Lowest level of a nonomino with free and hard walls

A B · ·
C D E F
G H I ·

In the union of these 9 unit squares, a particle has the energy ∫|∇ψ|² + ∮αψ², so that ∂ψ/∂n + αψ = 0 on the boundary. Here α = ∞ (hard, ψ = 0) along the bottom of GHI and the right of F; and α = 0 (free, or Neumann) on every other wall. Bound the lowest eigenvalue λ, in the continuum. How does λ respond to a change of one wall?

Bounds are rounded outwards (lower ones down, upper ones up). Gaps come from the printed bounds.

Along a straight run of squares, the energy per unit probability is at least the lowest level of an interval with the same length and end coefficients.

direction | runs | length | α at the ends | level ≥
along x | AB | 2 | 0, 0 | 0
along x | CDEF | 4 | 0, ∞ | 0.1542
along x | GHI | 3 | 0, 0 | 0
along y | ACG, BDH | 3 | 0, ∞ | 0.2741
along y | EI | 2 | 0, ∞ | 0.6168
along y | F | 1 | 0, 0 | 0

No square's two runs are cheaper than F's, so slicing gives λ ≥ 0.1542.

From above, try a piecewise bilinear ψ with these corner values:

20 19 19  ·  ·
17 17 13  5  0
10  9  7  5  0
 0  0  0  0  ·

Summed over A to I, ∫|∇ψ|² = (40 + 136 + 340 + 352 + 240 + 150 + 544 + 394 + 226)/6 = 1211/3 and ∫ψ² = (12010 + 10468 + 6490 + 4936 + 2136 + 300 + 1084 + 772 + 436)/36 = 9658/9. So λ ≤ 3633/9658 ≤ 0.3762.

Hersch's method gives each shared edge its own number p, and adds p∫ψ² over that edge to the energy on one side and −p∫ψ² on the other, which changes nothing in total. Each square then separates into intervals with these Robin coefficients at their ends (α at walls), and λ is at least the lowest square's level. The table gives each interval's two coefficients and its ground state, with rounded constants and coordinates measured within the square, and adds up the exact levels, each rounded down.

square | x ends: ground state | y ends: ground state | level ≥
A | (0, 0.064): cos(0.250x) | (0.324, 0): cos(0.540(1−y)) | 0.0626 + 0.2918 = 0.3544
B | (−0.064, 0): cosh(0.256(1−x)) | (0.49, 0): cos(0.648(1−y)) | −0.0654 + 0.4194 = 0.3540
C | (0, 0.1): cos(0.311x) | (0.94, −0.324): sin(0.508y + 0.50) | 0.0967 + 0.2576 = 0.3543
D | (−0.1, 0.597): cos(0.611x + 0.16) | (0.919, −0.49): sinh(0.137y + 0.15) | 0.3737 − 0.0187 = 0.3550
E | (−0.597, 0.879): sinh(0.471(1−x) + 0.60) | (0.721, 0): cos(0.759(1−y)) | −0.2222 + 0.5767 = 0.3545
F | (−0.879, ∞): sin(0.595(1−x)) | (0, 0): 1 | 0.3543
G | (0, 0.188): cos(0.420x) | (∞, −0.94): sin(0.422y) | 0.1767 + 0.1778 = 0.3545
H | (−0.188, 0.383): cos(0.340x + 0.51) | (∞, −0.919): sin(0.489y) | 0.1154 + 0.2390 = 0.3544
I | (−0.383, 0): cosh(0.661(1−x)) | (∞, −0.721): sin(0.890y) | −0.4373 + 0.7917 = 0.3544

Hence λ ≥ 0.3540, set by B. Subdividing tightens this. Each row below uses the optimal p on its grid for the lower bound, and Rayleigh–Ritz with piecewise biquadratic functions for the upper one. Graded parts grow as 1:3:5:… from both ends.

parts per side | numbers p | functions | lower | upper | gap/upper | time
1 | 11 | 41 | 0.3544 | 0.3619 | 2.1% | 5 ms
2 equal | 58 | 155 | 0.3578 | 0.3610 | 0.89% | 10 ms
4 graded | 260 | 599 | 0.35962 | 0.36052 | 0.25% | 20 ms
8 graded | 1096 | 2351 | 0.36019 | 0.36044 | 0.069% | 70 ms
16 graded | 4496 | 9311 | 0.360358 | 0.360419 | 0.017% | 0.4 s

With a single wall changed, the same two methods give these enclosures of λ, for seven of the eight walls.

wall | α | lower | upper
right of F | ∞ → 0 | 0.2883 | 0.2885
bottom of GHI | ∞ → 0 | 0.06731 | 0.06738
right of I | 0 → ∞ | 0.3808 | 0.3819
top of EF | 0 → ∞ | 0.507 | 0.521
right of B | 0 → ∞ | 0.7696 | 0.7759
top of AB | 0 → ∞ | 1.083 | 1.084
bottom of F | 0 → ∞ | 0.3784 | 0.3796